A lower bound worked in full for BeAlH, (4e, 4o)

The model geometry is Cs, with these bond lengths in Å: Be–Al 2.54; Al–H 1.66. Angle: H–Al–Be 92°. H is the Coulomb Hamiltonian of 4 electrons in the 4 natural orbitals of a ¹A′ CASSCF/cc-pVTZ solution, with 7 inner orbitals (6 a′, 1 a″) kept full.

Orbitals (Cs labels; main atomic weights):
1 (a′): σ(Al–H); H 1s 56%, Al 3p 22%
2 (a′): on Al; Al 3s 63%, Al 3p 29%
3 (a″): Al 3pπ
4 (a′): σ*(Al–H); Al 3p 41%, H 1s 39%

With E_pq = Σ_σ a†_pσ a_qσ, and leaving out the constant energy of the nuclei and inner orbitals, H = Σ h_pq E_pq + ½ Σ (pq|rs)(E_pq E_rs − δ_qr E_ps). The integrals below, rounded to whole millihartrees (mEh), define this finite model, whose lower bounds say nothing about the continuum. Those not related to them by permutation symmetry are zero.
h₁₁ = −1452, h₂₂ = −1100, h₃₃ = −955, h₄₄ = −833, h₁₂ = 29, h₁₄ = 60, h₂₄ = 93
(11|11) = 521, (22|22) = 334, (33|33) = 364, (44|44) = 499, (11|22) = 245, (11|33) = 247, (11|44) = 489, (22|33) = 334, (22|44) = 257, (33|44) = 255
(12|12) = 16, (13|13) = 8, (14|14) = 120, (23|23) = 77, (24|24) = 29, (34|34) = 8
(11|12) = 39, (11|14) = −102, (11|24) = −73, (12|14) = −38, (12|22) = −19, (12|24) = −10, (12|33) = −24, (12|44) = 37, (13|23) = −18, (13|34) = 5, (14|22) = 16, (14|24) = 30, (14|33) = 27, (14|44) = −123, (22|24) = 14, (23|34) = 1, (24|33) = 8, (24|44) = −69

Enclose its lowest singlet energy E by a trial state and a certificate short enough to check.

Energy bounds are rounded outwards (lower ones down, upper ones up), and floors on eigenvalues and the certificate's constant are rounded down. Gaps come from the printed energies.

The determinant Φ with occupations |2200⟩ has E₀ = 2h₁₁ + 2h₂₂ + (11|11) + (22|22) + 4(11|22) − 2(12|12) = −3301. These orthogonal functions have its spin:
E₃₂²Φ/2, with coupling to Φ (23|23) = 77, lies −2h₂₂ + 2h₃₃ − (22|22) + (33|33) − 4(11|22) + 4(11|33) + 2(12|12) − 2(13|13) = 344 above it
E₄₁²Φ/2, with coupling to Φ (14|14) = 120, lies −2h₁₁ + 2h₄₄ − (11|11) + (44|44) − 4(11|22) + 4(22|44) + 2(12|12) − 2(24|24) = 1238 above it
E₄₁E₄₂Φ, with squared norm 2 and coupling to Φ 2(14|24) = 60
E₄₂²Φ/2, with coupling to Φ (24|24) = 29
E₃₁²E₄₂²Φ/4, with coupling to Φ 0
On Φ and these, H − E₀ has the lower triangle [0; 77, 344; 120, 0, 1238; 60, 0, −108, 2372; 29, 8, 16, −224, 1467; 0, 120, 77, 36, 8, 1592]. The coefficients 1, −0.21, −0.1, −0.03, −0.02, 0.02 give E ≤ −3301 − 32.3424/1.0567 ≤ −3331.60. Full CI, which is numerically exact, gives E ≤ −3332.107, so the correlation energy E₀ − E is 31.107 mEh.

On 4 electrons, H is a sum over pairs of K = (h + h′)/3 + v, where h and h′ act on the pair's two electrons and v is their repulsion. A singlet has on average 3 singlet and 3 triplet pairs. Each costs at least K's lowest eigenvalue for its spin (the D condition). The normalized pair 11 has 2×(−1452)/3 + 521 = −447.0, and 12 has (−1452 − 1100)/3 + 245 ± 16. Here are K's blocks, as rounded lower triangles, each with a floor on its eigenvalues that was proved by exact elimination.
Singlet 11, 12, 14, 22, 24, 33, 44: [−447.0; 68.8, −589.7; −116.0, −80.0, −152.7; 16.0, −13.2, −14.1, −399.3; −53.7, 26.0, 76.7, 63.6, −358.3; 8.0, −25.5, 7.1, 77.0, 1.4, −272.7; 120.0, 42.4, −145.7, 29.0, −53.7, 8.0, −56.3] ≥ −634.0
Singlet 13, 23, 34: [−547.3; −32.3, −274.0; 52.0, 40.0, −333.0] ≥ −565.0
Triplet 12, 14, 24: [−621.7; −4.0, −392.7; −46.0, 16.7, −416.3] ≥ −631.6
Triplet 13, 23, 34: [−563.3; 3.7, −428.0; −42.0, −38.0, −349.0] ≥ −571.4
So E ≥ −3×634.0 − 3×631.6 = −3796.8, a gap of 1494% of the correlation energy.

Holes give the Q condition. The full shell has the Fock elements F₁₁ = −1452 + 521 + 2×245 − 16 + 2×247 − 8 + 2×489 − 120 = 887, F₂₂ = −1100 + 334 + 2×245 − 16 + 2×334 − 77 + 2×257 − 29 = 784, F₃₃ = −955 + 364 + 2×247 − 8 + 2×334 − 77 + 2×255 − 8 = 988, F₄₄ = −833 + 499 + 2×489 − 120 + 2×257 − 29 + 2×255 − 8 = 1511, F₁₂ = 63, F₁₄ = −74 and F₂₄ = −55, and the energy tr(h + F) = −170. Its 4 holes have −F for h and the same repulsion, and form 3 singlet and 3 triplet pairs.
Singlet 11, 12, 14, 22, 24, 33, 44: [−70.3; 25.5, −296.0; −109.4, −92.7, −190.3; 16.0, −56.6, −14.1, −188.7; −53.7, 30.7, 46.0, 45.7, −479.0; 8.0, −25.5, 7.1, 77.0, 1.4, −294.7; 120.0, 42.4, −139.1, 29.0, −71.7, 8.0, −508.3] ≥ −600.9
Singlet 13, 23, 34: [−370.0; −63.0, −179.7; 56.7, 27.3, −570.0] ≥ −589.5
Triplet 12, 14, 24: [−328.0; −16.7, −430.3; −50.7, −14.0, −537.0] ≥ −551.2
Triplet 13, 23, 34: [−386.0; −27.0, −333.7; −46.7, −25.3, −586.0] ≥ −599.9
So E ≥ −170 − 3×600.9 − 3×599.9 = −3772.4, a gap of 1415%.

Subtracting squares first does better. Let γ_pq = ⟨E_pq⟩ and Γ_pq,rs = Σ_στ ⟨a†_pσ a†_qτ a_sτ a_rσ⟩ = Γ_qp,sr = Γ_rs,pq in a real state, so that ⟨H⟩ = Σ h_pq γ_pq + ½ Σ (pr|qs) Γ_pq,rs. ‖B‖² is ⟨B†B⟩ summed over any spin components, P†_pq = a†_p↑a†_q↓ + a†_q↑a†_p↓ (one term if p = q), T†_pq creates a normalized triplet pair, and σ_pq = a†_p σ a_q with Pauli's matrices.
s₁ = ‖P†₁₁ − 0.86P†₁₄ + 0.35P†₁₂ + 0.14P†₄₄‖² = 2.7438 − 1.8621γ₁₁ − 0.1225γ₂₂ − 0.7592γ₄₄ − 0.7γ₁₂ + 1.9608γ₁₄ + 0.602γ₂₄ + 0.5Γ₁₁,₁₁ + 0.1225Γ₁₂,₁₂ + 0.1225Γ₁₂,₂₁ + 0.7396Γ₁₄,₁₄ + 0.7396Γ₁₄,₄₁ + 0.0098Γ₄₄,₄₄ + 0.7Γ₁₁,₁₂ − 1.72Γ₁₁,₁₄ + 0.14Γ₁₁,₄₄ − 0.602Γ₁₂,₁₄ − 0.602Γ₁₂,₄₁ + 0.098Γ₁₂,₄₄ − 0.2408Γ₁₄,₄₄
s₂ = ‖P†₁₁ − 0.16P†₂₄ + 0.12P†₄₄ + 0.08P†₁₂‖² = 1.0784 − 1.0064γ₁₁ − 0.032γ₂₂ − 0.04γ₄₄ − 0.16γ₁₂ + 0.0256γ₁₄ + 0.0384γ₂₄ + 0.5Γ₁₁,₁₁ + 0.0064Γ₁₂,₁₂ + 0.0064Γ₁₂,₂₁ + 0.0256Γ₂₄,₂₄ + 0.0256Γ₂₄,₄₂ + 0.0072Γ₄₄,₄₄ + 0.16Γ₁₁,₁₂ − 0.32Γ₁₁,₂₄ + 0.12Γ₁₁,₄₄ − 0.0256Γ₁₂,₂₄ − 0.0256Γ₁₂,₄₂ + 0.0192Γ₁₂,₄₄ − 0.0384Γ₂₄,₄₄
s₃ = ‖T†₁₄ − 0.46T†₁₂‖² = 3.6348 − 1.8174γ₁₁ − 0.3174γ₂₂ − 1.5γ₄₄ + 1.38γ₂₄ + 0.1058Γ₁₂,₁₂ − 0.1058Γ₁₂,₂₁ + 0.5Γ₁₄,₁₄ − 0.5Γ₁₄,₄₁ − 0.46Γ₁₂,₁₄ + 0.46Γ₁₂,₄₁
s₄ = ‖E₂₃ − 0.28E₁₃ + 0.23E₃₂ − 0.08E₃₁‖² = 0.0064γ₁₁ + 0.0529γ₂₂ + 1.0784γ₃₃ − 0.0368γ₁₂ + 0.0848Γ₁₃,₃₁ + 1.0529Γ₂₃,₃₂ + 0.0448Γ₁₁,₃₃ − 0.2888Γ₁₂,₃₃ − 0.5968Γ₁₃,₃₂ + 0.46Γ₂₂,₃₃
s₅ = ‖P†₂₂ + 0.21P†₃₃ + 0.14P†₁₁‖² = 1.0637 − 0.0196γ₁₁ − γ₂₂ − 0.0441γ₃₃ + 0.0098Γ₁₁,₁₁ + 0.5Γ₂₂,₂₂ + 0.02205Γ₃₃,₃₃ + 0.14Γ₁₁,₂₂ + 0.0294Γ₁₁,₃₃ + 0.21Γ₂₂,₃₃
s₆ = ‖T†₂₃ − 0.3T†₁₃‖² = 3.27 − 0.135γ₁₁ − 1.5γ₂₂ − 1.635γ₃₃ + 0.9γ₁₂ + 0.045Γ₁₃,₁₃ − 0.045Γ₁₃,₃₁ + 0.5Γ₂₃,₂₃ − 0.5Γ₂₃,₃₂ − 0.3Γ₁₃,₂₃ + 0.3Γ₁₃,₃₂
s₇ = ‖P†₁₁ + 0.92P†₁₄ − 0.62P†₁₂ + 0.07P†₄₄‖² = 3.4665 − 2.2308γ₁₁ − 0.3844γ₂₂ − 0.8513γ₄₄ + 1.24γ₁₂ − 1.9688γ₁₄ + 1.1408γ₂₄ + 0.5Γ₁₁,₁₁ + 0.3844Γ₁₂,₁₂ + 0.3844Γ₁₂,₂₁ + 0.8464Γ₁₄,₁₄ + 0.8464Γ₁₄,₄₁ + 0.00245Γ₄₄,₄₄ − 1.24Γ₁₁,₁₂ + 1.84Γ₁₁,₁₄ + 0.07Γ₁₁,₄₄ − 1.1408Γ₁₂,₁₄ − 1.1408Γ₁₂,₄₁ − 0.0868Γ₁₂,₄₄ + 0.1288Γ₁₄,₄₄
s₈ = ‖σ₄₄‖² = 3γ₄₄ − 3Γ₄₄,₄₄
s₉ = ‖P†₁₂ − 0.79P†₂₄ − 0.22P†₁₁ + 0.08P†₄₄‖² = 3.303 − 1.0484γ₁₁ − 1.6241γ₂₂ − 0.6305γ₄₄ + 0.44γ₁₂ + 1.58γ₁₄ + 0.1264γ₂₄ + 0.0242Γ₁₁,₁₁ + Γ₁₂,₁₂ + Γ₁₂,₂₁ + 0.6241Γ₂₄,₂₄ + 0.6241Γ₂₄,₄₂ + 0.0032Γ₄₄,₄₄ − 0.44Γ₁₁,₁₂ + 0.3476Γ₁₁,₂₄ − 0.0176Γ₁₁,₄₄ − 1.58Γ₁₂,₂₄ − 1.58Γ₁₂,₄₂ + 0.16Γ₁₂,₄₄ − 0.1264Γ₂₄,₄₄
s₁₀ = ‖E₁₃ + 0.28E₂₃ − 0.02E₃₁ − 0.02E₃₂‖² = 0.0004γ₁₁ + 0.0004γ₂₂ + 1.0784γ₃₃ + 0.0008γ₁₂ + 1.0004Γ₁₃,₃₁ + 0.0788Γ₂₃,₃₂ − 0.04Γ₁₁,₃₃ − 0.0512Γ₁₂,₃₃ + 0.5608Γ₁₃,₃₂ − 0.0112Γ₂₂,₃₃

In ⟨H⟩ − 156s₁ − 185s₂ − 114.4s₃ − 105s₄ − 93.1s₅ − 64.5s₆ − 20s₇ − 46.9s₈ − 5s₉ − 7s₁₀, these coefficients change:
constant: −2.7438×156 − 1.0784×185 − 3.6348×114.4 − 1.0637×93.1 − 3.27×64.5 − 3.4665×20 − 3.303×5 ≥ −1439.15
γ₁₁: −1452 + 1.8621×156 + 1.0064×185 + 1.8174×114.4 − 0.0064×105 + 0.0196×93.1 + 0.135×64.5 + 2.2308×20 + 1.0484×5 − 0.0004×7 ≈ −707.7
γ₂₂: −1100 + 0.1225×156 + 0.032×185 + 0.3174×114.4 − 0.0529×105 + 93.1 + 1.5×64.5 + 0.3844×20 + 1.6241×5 − 0.0004×7 ≈ −838.56
γ₃₃: −955 − 1.0784×105 + 0.0441×93.1 + 1.635×64.5 − 1.0784×7 ≈ −966.22
γ₄₄: −833 + 0.7592×156 + 0.04×185 + 1.5×114.4 + 0.8513×20 − 3×46.9 + 0.6305×5 ≈ −656.09
γ₁₂: 58 + 0.7×156 + 0.16×185 + 0.0368×105 − 0.9×64.5 − 1.24×20 − 0.44×5 − 0.0008×7 ≈ 115.61
γ₁₄: 120 − 1.9608×156 − 0.0256×185 + 1.9688×20 − 1.58×5 ≈ −159.14
γ₂₄: 186 − 0.602×156 − 0.0384×185 − 1.38×114.4 − 1.1408×20 − 0.1264×5 ≈ −96.34
Γ₁₁,₁₁: 260.5 − 0.5×156 − 0.5×185 − 0.0098×93.1 − 0.5×20 − 0.0242×5 ≈ 78.97
Γ₁₂,₁₂: 245 − 0.1225×156 − 0.0064×185 − 0.1058×114.4 − 0.3844×20 − 5 ≈ 199.91
Γ₁₂,₂₁: 16 − 0.1225×156 − 0.0064×185 + 0.1058×114.4 − 0.3844×20 − 5 ≈ −4.88
Γ₁₃,₁₃: 247 − 0.045×64.5 ≈ 244.1
Γ₁₃,₃₁: 8 − 0.0848×105 + 0.045×64.5 − 1.0004×7 ≈ −5
Γ₁₄,₁₄: 489 − 0.7396×156 − 0.5×114.4 − 0.8464×20 ≈ 299.49
Γ₁₄,₄₁: 120 − 0.7396×156 + 0.5×114.4 − 0.8464×20 ≈ 44.89
Γ₂₂,₂₂: 167 − 0.5×93.1 = 120.45
Γ₂₃,₂₃: 334 − 0.5×64.5 = 301.75
Γ₂₃,₃₂: 77 − 1.0529×105 + 0.5×64.5 − 0.0788×7 ≈ −1.86
Γ₂₄,₂₄: 257 − 0.0256×185 − 0.6241×5 ≈ 249.14
Γ₂₄,₄₂: 29 − 0.0256×185 − 0.6241×5 ≈ 21.14
Γ₃₃,₃₃: 182 − 0.02205×93.1 ≈ 179.95
Γ₄₄,₄₄: 249.5 − 0.0098×156 − 0.0072×185 − 0.00245×20 + 3×46.9 − 0.0032×5 ≈ 387.27
Γ₁₁,₁₂: 78 − 0.7×156 − 0.16×185 + 1.24×20 + 0.44×5 = −33.8
Γ₁₁,₁₄: −204 + 1.72×156 − 1.84×20 = 27.52
Γ₁₁,₂₂: 16 − 0.14×93.1 ≈ 2.97
Γ₁₁,₂₄: −76 + 0.32×185 − 0.3476×5 ≈ −18.54
Γ₁₁,₃₃: 8 − 0.0448×105 − 0.0294×93.1 + 0.04×7 ≈ 0.84
Γ₁₁,₄₄: 120 − 0.14×156 − 0.12×185 − 0.07×20 + 0.0176×5 ≈ 74.65
Γ₁₂,₁₄: −146 + 0.602×156 + 0.46×114.4 + 1.1408×20 ≈ 23.35
Γ₁₂,₂₄: −20 + 0.0256×185 + 1.58×5 ≈ −7.36
Γ₁₂,₃₃: −36 + 0.2888×105 + 0.0512×7 ≈ −5.32
Γ₁₂,₄₁: −76 + 0.602×156 − 0.46×114.4 + 1.1408×20 ≈ −11.9
Γ₁₂,₄₂: 32 + 0.0256×185 + 1.58×5 ≈ 44.64
Γ₁₂,₄₄: 60 − 0.098×156 − 0.0192×185 + 0.0868×20 − 0.16×5 ≈ 42.1
Γ₁₃,₂₃: −48 + 0.3×64.5 = −28.65
Γ₁₃,₃₂: −36 + 0.5968×105 − 0.3×64.5 − 0.5608×7 ≈ 3.39
Γ₁₄,₄₄: −246 + 0.2408×156 − 0.1288×20 ≈ −211.01
Γ₂₂,₃₃: 77 − 0.46×105 − 0.21×93.1 + 0.0112×7 ≈ 9.23
Γ₂₄,₄₄: −138 + 0.0384×185 + 0.1264×5 ≈ −130.26
Sharing each, unrounded, among its equal moments gives new integrals, and a new K.
Singlet 11, 12, 14, 22, 24, 33, 44: [−313.87; 3.35, −320.38; −18.05, −10.33, −110.21; 2.97, 0.38, −14.14, −318.14; −13.11, −7.89, 86.27, −2.91, −227.93; 0.84, −3.76, 7.07, 9.23, 1.41, −284.25; 74.65, 29.77, −186.72, 29.00, −114.82, 8.00, 337.16] ≥ −322.43
Singlet 13, 23, 34: [−318.88; 6.64, −301.70; 5.48, −7.06, −277.77] ≥ −322.43
Triplet 12, 14, 24: [−310.63; 1.57, −200.00; 0.52, 26.27, −270.21] ≥ −310.66
Triplet 13, 23, 34: [−308.87; 3.25, −297.99; 4.52, 9.06, −293.77] ≥ −310.20
So E ≥ −1439.15 − 3×322.43 − 3×310.66 = −3338.42, a gap of 20%, and with the short trial state −3338.42 ≤ E ≤ −3331.60.

What each square buys, with the weights optimized afresh each time:
square | E ≥ with those up to it | E ≥ with all but it
s₁ | −3599 | −3505.4
s₂ | −3450.7 | −3436.5
s₃ | −3425.9 | −3411.6
s₄ | −3395.9 | −3394.4
s₅ | −3387.5 | −3379.1
s₆ | −3356.9 | −3381.0
s₇ | −3343.2 | −3350.6
s₈ | −3340.1 | −3342.2
s₉ | −3339.0 | −3340.0
s₁₀ | −3337.8 | −3339.0

A semidefinite program over all squares of aa, a†a† and a†a (DQG) certifies −3332.294 (a gap of 0.60%, in 0.03 s). Adding T1 and T2′, the sums of two squares of cubic operators whose three-electron terms cancel, gives −3332.108 (exact but for rounding).